Rydberg blockade on a trivalent cage of 2 quadrilaterals and 8 pentagons, at detuning Δ = 0

Among 16 atoms, the blockaded pairs are the path 1–2–…–16, 1–4, 1–7, 2–9, 3–11, 5–12, 6–14, 8–15, 10–16, 13–16. No such pair may be doubly excited. In units of half the Rabi frequency, H = −Σ σˣᵢ − Δk on the allowed configurations, where k counts excited atoms and Δ = 0. Bound the lowest energy E₀.

Bounds, including those on Hψ/ψ, ⟨k⟩ and the cliques' levels, are rounded outwards (lower ones down, upper ones up). Widths come from the printed bounds.

Keeping the blockade only inside the cliques {1,2}, {3,4}, {5,12}, {6,7}, {8,9}, {10,11}, {13,14}, {15,16} enlarges the space, which can only lower the energy. Each clique is then a superatom whose drive grows as √size, with lowest level −√2 > −1.415, so E₀ ≥ −8×1.415 = −11.32.

Off-diagonal elements are ≤ 0, so E₀ ≥ min Hψ/ψ for any ψ > 0 (Barta). The N(k) configurations with k excitations leave at most F(k) atoms free to be excited. Take ψ = 0.61ᵏ. Then Hψ/ψ (last column) is lowest for an excited set that leaves the most free:
k | N | such a set | its free atoms | F | −k/0.61 − 0.61F ≥
0 | 1 | {} | {1…16} | 16 | −9.76
1 | 16 | {1} | {3,5,6,8…16} | 12 | −8.96
2 | 96 | {1,3} | {5,6,8,9,10,12…16} | 10 | −9.38
3 | 272 | {1,3,5} | {8,9,10,13,14,15,16} | 7 | −9.19
4 | 378 | {1,3,6,12} | {8,9,10,15,16} | 5 | −9.61
5 | 240 | {1,3,5,8,10} | {13,14} | 2 | −9.42
6 | 52 | {1,3,5,8,10,13} | {} | 0 | −9.84
So this ψ gives E₀ ≥ −9.84. From above, ψ = 0.6ᵏ weights the rows by N×0.36ᵏ ≈ 1, 5.76, 12.4, 12.7, 6.35, 1.45, 0.113. The unrounded weights give ⟨k⟩ ≥ 2.563, so E₀ ≤ −(2/0.6)⟨k⟩ ≤ −8.54.

Now let ψ be any function of k. Barta gives E₀ ≥ −9.34 if every ratio r(k) = ψ(k+1)/ψ(k) has F(k)r(k) ≤ 9.34 − k/r(k−1). Rounding each down:
  r(0) = 9.34/16 → 0.5837
  r(1) = (9.34 − 1/0.5837)/12 → 0.6355
  r(2) = (9.34 − 2/0.6355)/10 → 0.6192
  r(3) = (9.34 − 3/0.6192)/7 → 0.6421
  r(4) = (9.34 − 4/0.6421)/5 → 0.622
  r(5) = (9.34 − 5/0.622)/2 → 0.6507
and finally 9.34 − 6/0.6507 ≈ 0.12 ≥ 0. This is a tridiagonal eigenproblem with squared off-diagonals (k+1)F(k) = 16, 24, 30, 28, 25, 12. Rayleigh's upper bound replaces F(k) by its mean (k+1)N(k+1)/N(k), giving 16, 2²×96/16 ≈ 24.0, 3²×272/96 ≈ 25.5, 4²×378/272 ≈ 22.2, 5²×240/378 ≈ 15.9, 6²×52/240 ≈ 7.80.

Barta's and Rayleigh's bounds, each optimized separately, with parameters counted after symmetry and widths relative to the 8.5886 that driving provably gains:
  ψ(k), from the two tridiagonal eigenvalues (6 parameters): [−9.3381, −8.5589], 9.1%
  a factor per excited atom (2 parameters): [−9.7980, −8.5478], 15%
  × a function of k (7 parameters): [−9.2986, −8.5596], 8.6%
  × a factor per free atom (9 parameters): [−8.7148, −8.5869], 1.5%
  × second-neighbour pair factors (13 parameters): [−8.6804, −8.5874], 1.1%
  eigenvector (all 1055 configurations): [−8.5887, −8.5886]

Elsewhere ψ(k) gives [−3.37, −3.32] at Δ = −4, [−16.94, −15.65] at Δ = 2 and [−120.61, −120.39] at Δ = 20. For large Δ the ends approach −6Δ − 12/Δ and −6Δ − 7.80/Δ.